The transverse-field Ising model on a Möbius ladder with 3 rungs, at Γ = 1.5

With Pauli matrices on 6 sites, H = C − Γ Σ Xᵢ and C = Σ J ZᵢZⱼ over 9 bonds:
J = 2 on 1–2, 3–4, 5–6
J = 1 on 1–6, 2–3, 4–5
J = −1 on 1–4, 2–5, 3–6
Bound the lowest energy E₀.

Bounds are rounded outwards (lower ones down, upper ones up), and the values g(b) are rounded down before they are summed. Errors come from the printed bounds.

C is least, −6, in 14 configurations, such as {1,4} down, which frustrates 2–3, 5–6. So −6 − 6×1.5 = −15 ≤ E₀ ≤ −9, the energy with every X = 1. Give each site half of its bonds' energy, of size at most ½Σ|J|. Xᵢ anticommutes with that, so E₀ ≥ −6×√(1.5² + 2²) ≥ −15.000. That ignores frustration. Sharing out only 0.45C, and bounding the rest by C's minimum, E₀ ≥ −0.55×6 − 6×√(1.5² + 0.9²) ≥ −13.796.

No off-diagonal element is positive, so E₀ ≥ min Hψ/ψ over configurations, for any ψ > 0 (Barta). Take ψ = r^(C/2) with r = 0.76. If flipping site i raises C by 2bᵢ, then Hψ/ψ = Σ g(bᵢ) with g(b) = −b/2 − 1.5×0.76ᵇ, which is at least −2.501 at b = 4, −1.867 at 2, −1.5 at 0, −1.597 at −2, −2.497 at −4. The worst configuration at each value of C:
C | configurations | down spins of the worst | Hψ/ψ
−6 | 14 | {1,4} | 2g(4) + 2g(2) + 2g(0) ≥ −11.736
−2 | 18 | {1,2,4} | 2g(4) + 2g(0) + 2g(−2) ≥ −11.196
2 | 18 | {2,3} | 2g(2) + 2g(0) + 2g(−4) ≥ −11.728
6 | 14 | {1,2} | 2g(0) + 2g(−2) + 2g(−4) ≥ −11.188
So Barta's bound is E₀ ≥ −11.736.

The eigenvector certifies −11.45482 ≤ E₀ ≤ −11.45481. It has mean X ≈ 0.81, and weight ≈ 0.67 on the 14 minima of C. Optimized Barta and Rayleigh bounds, with sizes counted after symmetry, and errors from that upper end relative to the 2.45481 that it gains below −9:
  log ψ ∝ C (1 parameter): −11.733 (11%) and −11.435 (0.81%)
  a weight per bond (3 parameters): −11.606 (6.2%) and −11.4468 (0.33%)
  + ZᵢZⱼ at distance 2 (4 parameters): −11.606 (6.2%) and −11.4533 (0.062%)
  + any function of each bᵢ (5 parameters): −11.471 (0.66%) and −11.45477 (<0.01%)
Minimizing ⟨H⟩ subject only to ⟨O†O⟩ ≥ 0 needs no enumeration. It gives −11.734 (11%; 13 moments) with O spanned by 1 and single Paulis, −11.734 (11%; 22 moments) with bond ZZ too and −11.45563 (0.033%; 79 moments) with all bond strings.

The two simple lower bounds at other fields, each retuned, with wC shared out among the sites and the rest bounded by C's minimum:
Γ | w | anticommutation ≥ | r | Barta ≥ | E₀ ≤
0.25 | 0.05 | −7.32 | 0.5 | −6.66 | −6.57
1 | 0.3 | −11.20 | 0.697 | −9.45 | −9.17
3 | 0.85 | −21.59 | 0.8553 | −19.61 | −19.40
10 | 1 | −61.19 | 0.9515 | −60.51 | −60.44